Density-matrix conditions for an open chain of 7 sites in the Hubbard model

The seven sites have one orbital each, and the six bonds are 1–2–…–7. The Hamiltonian is H = −t Σ hᵢⱼ + U Σ nᵢ↑nᵢ↓, where hᵢⱼ = Σσ (c†ᵢσ cⱼσ + h.c.) hops along a bond. Here t = 1 and U = 6, so energies are in units of t.

We bound E₀, the lowest energy of this finite lattice model with four electrons and any spin, by minimizing ⟨H⟩ under conditions that every two-electron density matrix obeys. The dual solutions are verified in interval arithmetic.

Bounds are rounded outwards (lower ones down, upper ones up). Gaps, gains and their percentages come from the printed numbers, and those marked ≤ are rounded up.

The one-electron levels are ±1.848, ±1.414, ±0.765 and 0, so four free electrons close a shell below a gap of 0.649. The best determinant found, which breaks spin symmetry with |n↑ − n↓| up to 0.67, gives E₀ ≤ −4.1058 and a Lanczos vector of spin 0 over 441 determinants gives E₀ ≤ −4.8495, a correlation energy of 0.7437.

Averaged over spin rotations and the symmetry (1↔7, 2↔6, 3↔5), the one- and two-electron density matrices have 353 distinct entries, which fix ⟨H⟩ and are tied by ⟨Σnᵢ⟩ = 4 and ⟨c†c(Σnᵢ − 4)⟩ = 0. Condition D asks for ⟨A†A⟩ ≥ 0 for every combination A of products cc, which gives blocks of 28 singlet and 21 triplet pairs. Alone, it lets all 6 electron pairs take the ground state of two electrons with the one-body terms divided by 3. That energy is at least −1.0989 for a singlet and −1.0874 for a triplet, so E₀ ≥ 6×(−1.0989) = −6.5934. This puts 3.06 electrons in one orbital.

Q does the same for c†c†, and G for c†c less a constant, with 49 charge and 49 spin operators. T1 and T2 ask for ⟨A†A + AA†⟩ ≥ 0 with A made of ccc or of c†cc, in which three-electron terms cancel; T2 has 343 spin-½ and 147 spin-3/2 operators. Symmetry splits the blocks further.

conditions | largest block | seconds | E₀ ≥ | gap/correlation energy
DQ | 16 | 0.08 | −5.525 | 91%
DG | 25 | 0.1 | −4.995 | 20%
DQG | 25 | 0.2 | −4.9757 | 17%
DQG + T1 | 56 | 0.5 | −4.9278 | 11%
DQG + T2 terms within a bond | 25 | 0.2 | −4.9626 | 15%
DQG + T2 terms on any two sites | 67 | 0.4 | −4.9099 | 8.1%
DQG + T1 + T2 | 172 | 5.4 | −4.8571 | 1.0%

The optima found violate the missing conditions by these lowest eigenvalues, for A with a unit vector of coefficients over distinct products of spin orbitals.

optimum | Q (singlet, triplet) | G (charge, spin) | T1 (spin ½, 3/2) | T2 (spin ½, 3/2)
D | −0.92, −0.92 | −1.4, −3.1 | −0.98, −0.98 | −3.1, −3.1
DQ | imposed | −0.13, −0.19 | −0.075, −0.062 | −0.22, −0.24
DG | −0.070, ≥ 0 | imposed | −0.084, −0.016 | −0.12, −0.035
DQG | imposed | imposed | −0.030, −0.00034 | −0.058, −0.026
DQG + T1 | imposed | imposed | imposed | −0.024, −0.021

A most violated T2 operator at the DQG optimum has 3%, 53% and 44% of its weight on one, two and three sites. Of the 0.1186 that T1 and T2 gain together, T1 alone brings 40% and T2 within bonds 11%. Taking one block out of DQG lowers its unrounded bound by 2.191 for D's singlets, 0.176 for G's spin block, 0.035 for G's charge block, 0.019 for Q's singlets and 0.011 for D's triplets, and by under 0.001 for Q's triplets. Some of the uncertified optimal moments compare with the symmetry-averaged trial state's as follows.

moment | DQ | DQG | all five | trial state
⟨n₁⟩ | 0.471 | 0.505 | 0.514 | 0.515
⟨n₂⟩ | 0.635 | 0.601 | 0.605 | 0.606
⟨n₃⟩ | 0.618 | 0.610 | 0.617 | 0.618
⟨n₄⟩ | 0.551 | 0.568 | 0.529 | 0.523
⟨n₁↑n₁↓⟩ | 0.001 | 0.003 | 0.005 | 0.005
⟨n₂↑n₂↓⟩ | 0.010 | 0.018 | 0.023 | 0.024
⟨n₃↑n₃↓⟩ | 0.006 | 0.013 | 0.017 | 0.018
⟨n₄↑n₄↓⟩ | 0.004 | 0.011 | 0.014 | 0.014
⟨h₁₂⟩ | 0.988 | 0.967 | 0.988 | 0.991
⟨h₂₃⟩ | 1.023 | 0.896 | 0.922 | 0.926
⟨h₃₄⟩ | 0.867 | 0.863 | 0.830 | 0.824
⟨S₁·S₂⟩ | −0.159 | −0.092 | −0.108 | −0.110
⟨S₂·S₃⟩ | −0.259 | −0.166 | −0.186 | −0.190
⟨S₃·S₄⟩ | −0.132 | −0.108 | −0.087 | −0.084
natural occupation 1 | 1.873 | 1.789 | 1.762 | 1.754
natural occupation 2 | 1.757 | 1.564 | 1.659 | 1.680
natural occupation 3 | 0.127 | 0.326 | 0.275 | 0.262
natural occupation 4 | 0.100 | 0.149 | 0.142 | 0.143

As the electron number N varies, the first three rungs give these lower bounds.

N | best determinant | trial spin | E₀ ≤ | DQ | DG | DQG | last gap/correlation energy
2 | −3.26197 | 0 | −3.35716 | −3.35717 | −3.35717 | −3.35717 | ≤0.02%
3 | −4.027 | 1/2 | −4.345 | −4.583 | −4.406 | −4.395 | 16%
4 | −4.1058 | 0 | −4.8495 | −5.525 | −4.995 | −4.9757 | 17%
5 | −3.610 | 1/2 | −4.659 | −5.949 | −5.102 | −5.019 | 34%
6 | −2.813 | 0 | −3.972 | −5.833 | −4.656 | −4.493 | 45%